Classical spins with pseudo-dipolar, Dzyaloshinskii–Moriya and Kitaev terms on the diamond lattice, with J₁, P₁, D₁ and K₂

The infinite diamond lattice has sites (0,0,0), (1,1,1), repeated with periods (2,2,0), (2,0,2) and (0,2,2), with metric R² = x² + y² + z². Each site has a classical unit vector S in three dimensions, and each pair of class 1 has the energy J₁ S·S′ + P₁(n·S)(n·S′) + D₁ n·(S×S′) and each pair of class 2 has the energy K₂ S_γS′_γ. For the separation (x, y, z) from S to S′, n is the shortest integer vector along it, and γ is the axis on which n vanishes.

class | R² | example | pairs per site
1 | 3 | (0,0,0) to (1,1,1) | 2
2 | 8 | (0,0,0) to (2,2,0) | 6

Bound the ground-state energy per site, E₀, for (J₁, P₁, D₁, K₂) = (6, 1, −3, −3), (−4, −3, −6, 1), (4, 1, −6, 2) and (2, 3, −4, 3).

Decimal bounds are rounded outwards (lower ones down, upper ones up). Gaps come from the printed bounds.

The Luttinger–Tisza method relaxes |S| = 1 on every site to ⟨|S|²⟩ = 1 on average. The energy is then a quadratic form in Fourier modes, so E₀ ≥ min λ(k), where λ is the lowest eigenvalue of Λ = ½ Σ M e^(ik·r), summed over the separations r from one sublattice to another, with M the matrix of a bond S·MS′. Here k·r = ux + vy + wz, and the sublattices are those of (0,0,0) and (1,1,1). The nonzero upper entries are
Λ(1x,1x) = Λ(2x,2x) = 2K₂ cos 2v cos 2w
Λ(1x,2x) = Λ(1y,2y) = Λ(1z,2z) = 2J₁(cos u cos v cos w − i sin u sin v sin w) + 2P₁(cos u cos v cos w − i sin u sin v sin w)
Λ(1x,2y) = 2P₁(i cos u cos v sin w − sin u sin v cos w) + 2D₁(i cos u cos v sin w − sin u sin v cos w)
Λ(1x,2z) = 2P₁(i cos u sin v cos w − sin u cos v sin w) − 2D₁(i cos u sin v cos w − sin u cos v sin w)
Λ(1y,1y) = Λ(2y,2y) = 2K₂ cos 2u cos 2w
Λ(1y,2x) = 2P₁(i cos u cos v sin w − sin u sin v cos w) − 2D₁(i cos u cos v sin w − sin u sin v cos w)
Λ(1y,2z) = −2P₁(cos u sin v sin w − i sin u cos v cos w) − 2D₁(cos u sin v sin w − i sin u cos v cos w)
Λ(1z,1z) = Λ(2z,2z) = 2K₂ cos 2u cos 2v
Λ(1z,2x) = 2P₁(i cos u sin v cos w − sin u cos v sin w) + 2D₁(i cos u sin v cos w − sin u cos v sin w)
Λ(1z,2y) = −2P₁(cos u sin v sin w − i sin u cos v cos w) + 2D₁(cos u sin v sin w − i sin u cos v cos w)

Symmetric points of the zone, with some exact eigenvalues, are:
k₁ = (0°, 0°, 0°): 2K₂ − 2J₁ − 2P₁ (×3), 2J₁ + 2P₁ + 2K₂ (×3)
k₂ = (90°, 0°, 0°): −2P₁ − 2D₁ − 2K₂, 2P₁ − 2D₁ − 2K₂, 2D₁ − 2P₁ − 2K₂, 2P₁ + 2D₁ − 2K₂, 2K₂ (×2)
k₃ = (90°, 45°, 0°)
k₄ = (45°, 45°, 45°): J₁ − P₁, P₁ − J₁, and four more

For (6, 1, −3, −3), the largest singular value of M is 9 in class 1 and 3 in class 2, so term by term E₀ ≥ −2·9 − 6·3 = −36.
In floating point, λ = −20, −6, −4, −9.5394 at the symmetric points. The least found is −20.6164, at k = (6.8°, 6.8°, 6.8°). A grid of N steps along each reciprocal period misses at most B(2π/N)²/8, where B sums bounds on Λ's second derivatives in those phases. With B = 189/8, the grids N = 8, 64, 8192 (refined only where needed, in interval arithmetic) have the least λ = −20.3549, −20.6155, −20.61638, and so prove E₀ ≥ −22.2, −20.644, −20.6164, in 2 s.
Collinear spins with periods (2,2,0), (2,0,2), (0,2,2), pointing along [0,1,0] at (0,0,0); [0,−1,0] at (1,1,1), have energies per site, coupling by coupling, of (−12, −2, 0, −6) and E = −20. Coplanar spins at azimuth k·r + φ on the site at r (one φ for each sublattice), with k = (−6.8°, 6.8°, 6.8°), φ = (0°, 179.6°), all at polar angle 90° (as whenever none is given), turning right-handedly about (1,−1,−1) and averaged over a common phase, have energies (−11.7484, −1.9875, −1.2122, −5.6682) and E ≤ −20.6163. So −20.6164 ≤ E₀ ≤ −20.6163. Relative to the size of the upper bound, the gaps were 75% (terms) and 0.00049% (Luttinger–Tisza, all from the grid and rounding).

For (−4, −3, −6, 1), the largest singular value of M is 13 in class 1 and 1 in class 2, so term by term E₀ ≥ −2·13 − 6·1 = −32.
Here λ = −12, −20, −14.4536, −14.4222 at the symmetric points. The least found is −20.2103, at k = (68°, 0°, 0°). With B = 195/8, the grids N = 8, 64, 8192 have the least λ = −20.2099, −20.2099, −20.2103, and so prove E₀ ≥ −22.1, −20.240, −20.2104, in 2 s. The eigenvector there is elliptical, with axis ratio 0.40 on the first sublattice.
Coplanar spins with periods (2,0,2), (2,0,−2), (0,4,0), pointing along [0,0,1] at (0,0,0); [1,0,0] at (1,1,1); [0,0,−1] at (2,2,0); [−1,0,0] at (3,3,1), have energies (0, −6, −12, −2) and E = −20. So −20.2104 ≤ E₀ ≤ −20. The gaps were 60% (terms) and 1.1% (Luttinger–Tisza).

For (4, 1, −6, 2), the largest singular value of M is √124 in class 1 and 2 in class 2, so term by term E₀ ≥ −2·√124 − 6·2 ≥ −34.28.
Here λ = −6, −18, −14.3288, −12 at the symmetric points. The least found is −18.2880, at k = (73.9°, 0°, 0°). With B = 201/8, the grids N = 8, 64, 8192 have the least λ = −18.1646, −18.2862, −18.28795, and so prove E₀ ≥ −20.2, −18.317, −18.2880, in 2 s. The eigenvector there is elliptical, with axis ratio 0.52 on the first sublattice.
Coplanar spins with periods (2,0,2), (2,0,−2), (0,4,0), pointing along [−1,0,0] at (0,0,0); [0,0,1] at (1,1,1); [1,0,0] at (2,2,0); [0,0,−1] at (3,3,1), have energies (0, −2, −12, −4) and E = −18. So −18.2880 ≤ E₀ ≤ −18. The gaps were 90% (terms) and 1.6% (Luttinger–Tisza).

For (2, 3, −4, 3), the largest singular value of M is 11 in class 1 and 3 in class 2, so term by term E₀ ≥ −2·11 − 6·3 = −40.
Here λ = −4, −20, −13.4403, −10.5830 at the symmetric points. The least found is −20, at k₂. With B = 189/8, the grids N = 8, 64, 8192 each have the least λ = −20, and so prove E₀ ≥ −21.9, −20.029, −20.0001, in 0.7 s.
Coplanar spins with periods (2,0,2), (2,0,−2), (0,4,0), pointing along [1,0,0] at (0,0,0); [0,0,−1] at (1,1,1); [−1,0,0] at (2,2,0); [0,0,1] at (3,3,1), have energies (0, −6, −8, −6) and E = −20. So −20.0001 ≤ E₀ ≤ −20. The gaps were 100% (terms) and 0.00050% (Luttinger–Tisza, all from the grid and rounding).